Closed-form bounds for a 15-site piece of the square lattice in the Hubbard model

The sites, with one orbital each, lie on a square grid:

     1   2
 3   4   5   6   7
     8   9      10  11
        12  13  14  15

The 18 nearest-neighbour bonds are 1–2, 3–4–5–6–7, 8–9, 10–11, 12–13–14–15, 1–4, 2–5, 4–8, 5–9, 7–10, 9–12, 10–14 and 11–15. The Hamiltonian is H = −t Σ hᵢⱼ + U Σ nᵢ↑nᵢ↓, where hᵢⱼ = Σσ (c†ᵢσ cⱼσ + h.c.) hops along a bond. Here t = 1 and U = 4, so energies are in units of t.

We bracket E₀, the lowest energy of this finite lattice model with 15 electrons, from the bond graph and its spectrum. Working figures are rounded, while bounds come from interval arithmetic.

Bounds are rounded outwards (lower ones down, upper ones up, after a tiny safety margin that can shift even round values), and working figures to the nearest. Gaps and percentages come from the printed bounds.

The graph is bipartite, with the eight sites 1, 3, 5, 7, 8, 11, 12 and 14 on one sublattice and seven on the other, so by Lieb's theorem the ground state has spin 1/2. Its adjacency matrix A has one zero eigenvalue, and the others are ±x, where y = x² solves y⁷ − 18y⁶ + 117y⁵ − 345y⁴ + 489y³ − 320y² + 83y − 5 = 0. So x = 2.69924, 2.28596, 1.55050, 1.30501, 0.92146, 0.66930 and 0.29040. Dropping the repulsion gives E₀ ≥ −2Σx ≥ −19.444.

At half filling the repulsion equals 2Σ(nᵢ − 1)². Shared equally among each site's bonds, it leaves 18 dimers, whose lowest states are singlets at w/2 − √(w²/4 + 4), with w the mean of 4/degree over the two ends.

degrees | bonds | w | energy ≥
1 and 4 | 1 | 5/2 | −1.1085
2 and 2 | 4 | 2 | −1.2361
2 and 3 | 6 | 5/3 | −1.3334
2 and 4 | 4 | 3/2 | −1.3861
3 and 3 | 1 | 4/3 | −1.4416
3 and 4 | 1 | 7/6 | −1.5001
4 and 4 | 1 | 1 | −1.5616

These add up to −24.1010, worse than dropping the repulsion. Give each site all of its repulsion and half of each hop. Its d neighbours act as one orbital with hopping √d/2, so that star's lowest energy is 1 − √(1 + d). With one of degree 1, nine of degree 2, three of degree 3 and two of degree 4, E₀ ≥ −0.4143 − 9×0.7321 − 3×1.0000 − 2×1.2361 = −12.4754.

Langer and Mattis's bound splits H − 15 by spin, into two copies of Tσ + Σsᵢ(nᵢσ − ½), where Tσ is one spin's hopping and sᵢ = 2nᵢ,−σ − 1 = ±1 is conserved. With s the diagonal matrix of those signs, each is at least −½tr√(A² + 1 − (As + sA)). Changing sign on one sublattice reverses only the last term, so by concavity it can be dropped:
E₀ ≥ 15 − tr√(A² + 1) ≈ 15 − 2(2.8785 + 2.4951 + 1.8450 + 1.6441 + 1.3598 + 1.2033 + 1.0413) − 1 = −10.9342, and the certified bound is E₀ ≥ −10.935.

For upper bounds, let the two spins fill the negative levels of −A with opposite staggered potentials ±Δ. At Δ = 1.5, with ω = √(x² + Δ²), each eigenvalue ±x contributes −x²/ω to the hopping energy and Δ/ω to the total staggered moment.

x | eigenvalues | ω | x²/ω | Δ/ω
2.69924 | 2 | 3.0880 | 2.3594 | 0.4858
2.28596 | 2 | 2.7342 | 1.9112 | 0.5486
1.55050 | 2 | 2.1573 | 1.1144 | 0.6953
1.30501 | 2 | 1.9882 | 0.8566 | 0.7545
0.92146 | 2 | 1.7604 | 0.4823 | 0.8521
0.66930 | 2 | 1.6425 | 0.2727 | 0.9132
0.29040 | 2 | 1.5279 | 0.0552 | 0.9817
0.00000 | 1 | 1.5000 | 0.0000 | 1.0000

The hopping energy is −14.1036, and the moment per site is m = 0.76416. Each site's double occupancy is (1 − mᵢ²)/4, and uneven moments only lower the total, so this spin-density wave's repulsion is at most 15(1 − m²) ≈ 6.2409, and E₀ ≤ −7.862. A self-consistent unrestricted determinant reaches −7.909, with |n↑ − n↓| = 0.89 (3), 0.81 (1, 8, 11, 15), 0.80 (2), 0.78 (6), 0.77 (7, 12, 13), 0.72 (10, 14), 0.71 (9), 0.67 (5) and 0.66 (4) on the sites in brackets.

A product of singlets puts the two-electron ground state on 2–5, 3–4, 6–7, 8–9, 10–14, 11–15 and 12–13 (2 − √8 = −0.8284 each), and leaves one electron on site 1. The other 11 bonds average to zero, so E₀ ≤ −5.798.

With the unrestricted determinant, −10.935 ≤ E₀ ≤ −7.909, a gap of 38% of that state's binding energy from separate sites. Redoing the closed-form constructions at other U gives:

U | E₀ ≥ | ≤ spin-density wave | ≤ product of singlets | gap to the best of these
0.5 | −17.820 | −17.577 | −12.358 | 1.4%
1 | −16.425 | −15.728 | −10.930 | 4.4%
2 | −14.148 | −12.289 | −8.652 | 15%
8 | −7.296 | −4.329 | −3.304 | 69%
16 | −4.203 | −2.227 | −1.723 | 89%